The magnetization curve of the spin-(3/2, ½, 3/2) Heisenberg trimerized chain with single-ion anisotropy

Each cell n ∈ ℤ has spins aₙ, bₙ and cₙ of lengths 3/2, ½ and 3/2 (ħ = 1), and

H = H₀ − h Sᶻ_total, with H₀ = Σₙ [aₙ·bₙ + bₙ·cₙ + 0.5 cₙ·aₙ₊₁ − 0.5 [(aᶻₙ)² + (cᶻₙ)²]].

Bound M, the ground state's Sᶻ per cell, for h ≥ 0.

Bounds on energies, M and h are rounded outwards (lower ones down, upper ones up). Widths come from the printed bounds.

Let e(h) be the ground-state energy per cell. At h = 3, the translates of

K = 0.2 a₁·b₁ + 0.8 a₂·b₂ + b₁·c₁ + 0.5 c₁·a₂ − 0.1 (aᶻ₁)² − 0.4 (aᶻ₂)² − 0.5 (cᶻ₁)² − 3 aᶻ₂ − 1.6 bᶻ₁ − 1.4 bᶻ₂ − 3 cᶻ₁

add up to H. The lowest sectors of K begin at −10.524 for total Sᶻ = 3/2 (38 states), −10.517 for 5/2 (25), −10.611 for 7/2 (13) and −10.6235 for 9/2 (5). So e(3) ≥ −10.624.

Below, L ≤ e comes in the same way from clusters of up to seven spins, with optimized weights. These are separate certificates, which are not printed, and L(3) = −10.60902 improves on the bound from K. A matrix-product state with ⟨H₀⟩ ≤ ε and magnetization m (both rounded safely) gives e ≤ U = ε − hm, rounded up. Reversing all spins shows that M ≥ 0 for h > 0. A ground state at h is a trial state at h′, so (h′ − h)M ≤ U(h) − L(h′), and the best h′ on each side gives the last column. A cluster certificate proves M = 3.5 for h > 3.582.

h | ε | m | U | L | proved M
0 | −5.3721 | 0 | −5.3721 | −5.3746 | within ±0.016
0.3 | −5.3721 | 0 | −5.3721 | −5.3767 | 0 to 0.034
0.6 | −5.3721 | 0 | −5.3721 | −5.383 | 0 to 0.067
0.9 | −5.3721 | 0 | −5.3721 | −5.392 | 0 to 2.47
1.2 | −3.1086 | 2.5 | −6.1086 | −6.1109 | 2.38 to 2.51
1.5 | −3.10863 | 2.5 | −6.85863 | −6.85961 | 2.4924 to 2.5003
1.8 | −3.10863 | 2.5 | −7.60863 | −7.60911 | 2.4967 to 2.5004
2.1 | −3.10863 | 2.5 | −8.35863 | −8.35894 | 2.4984 to 2.5005
2.4 | −3.10863 | 2.5 | −9.10863 | −9.1089 | 2.4992 to 2.5007
2.7 | −3.10863 | 2.5 | −9.85863 | −9.85891 | 2.4994 to 2.5013
3 | −3.10863 | 2.5 | −10.60863 | −10.60902 | 2.4996 to 2.5036
3.3 | −3.1086 | 2.5 | −11.3586 | −11.35971 | 2.49 to 2.89
3.6 | 0.375 | 3.5 | −12.225 | −12.225 | 3.5

The trial energy −5.3721 exceeds L(0.9) by at most 0.0199, so M ≤ 0.0199/(0.9 − h) below 0.9. For 0 < h ≤ 0.675, this keeps M within 0 to 0.089. The trial state at h = 0 has, averaged over n, ⟨aₙ·bₙ⟩ = −0.963, ⟨bₙ·cₙ⟩ = −0.963, ⟨cₙ·aₙ₊₁⟩ = −2.736, ⟨(aᶻₙ)²⟩ = 2.078 and ⟨(cᶻₙ)²⟩ = 2.078.

The trial energy −3.10863 − 2.5h exceeds L(1.2) by at most 0.00227 and L(3) by at most 0.00039, so 2.5 − 0.00227/(h − 1.2) ≤ M ≤ 2.5 + 0.00039/(3 − h) in between. For 1.725 ≤ h ≤ 2.775, this keeps M within 2.4956 to 2.5018, where 5/2 is 5/7 of saturation. The trial state at h = 1.5 has, averaged over n, ⟨aᶻₙ⟩ = 1.430, ⟨bᶻₙ⟩ = −0.361, ⟨cᶻₙ⟩ = 1.430, ⟨aₙ·bₙ⟩ = −0.990, ⟨bₙ·cₙ⟩ = −0.990, ⟨cₙ·aₙ₊₁⟩ = 1.966, ⟨(aᶻₙ)²⟩ = 2.111 and ⟨(cᶻₙ)²⟩ = 2.111.

At h = 2.4, the rows 1.8 and 3 give (−7.60911 + 9.10863)/0.6 ≤ M ≤ (−9.10863 + 10.60902)/0.6. That interval depends on the cluster (a run of sites in the order a₁, b₁, c₁, a₂, …) as follows. The row a₁…b₂ beats the −10.624 of K on the same cluster, because K has simple weights in place of the optimal ones.

best of up to three clusters of each length, by the sum of both L | L(1.8) | L(3) | M(2.4) | width, as a part of saturation | time
a₁…a₂ | −7.627 | −10.663 | 2.46 to 2.60 | 4.0% | 0.1 s
a₁…b₂ | −7.619 | −10.6117 | 2.482 to 2.506 | 0.69% | 0.2 s
b₁…a₃ | −7.6112 | −10.6112 | 2.4957 to 2.5043 | 0.25% | 0.5 s
first table (up to 7 spins) | −7.60911 | −10.60902 | 2.4992 to 2.5007 | 0.043% | 0.8 s

The rounded table can't prove an exactly flat plateau, but it limits how wide one can be. A state of magnetization M has ⟨H₀⟩ ≥ L + hM for every row of the first table. To be a ground state it must lie at or below every trial energy, which is possible only between the fields listed here for chosen values of M.

M | ⟨H₀⟩ ≥ | lowest h | highest h
0 | −5.3746 | 0 | (−3.10863 + 5.3746)/2.5 ≤ 0.91
1/2 | −4.942 | (−4.942 + 5.3721)/0.5 ≥ 0.86 | (−3.10863 + 4.942)/(2.5 − 0.5) ≤ 0.92
3/2 | −4.042 | (−4.042 + 5.3721)/1.5 ≥ 0.88 | (−3.10863 + 4.042)/(2.5 − 1.5) ≤ 0.94
5/2 | −3.1089 | (−3.1089 + 5.3721)/2.5 ≥ 0.90 | (0.375 + 3.1089)/(3.5 − 2.5) ≤ 3.49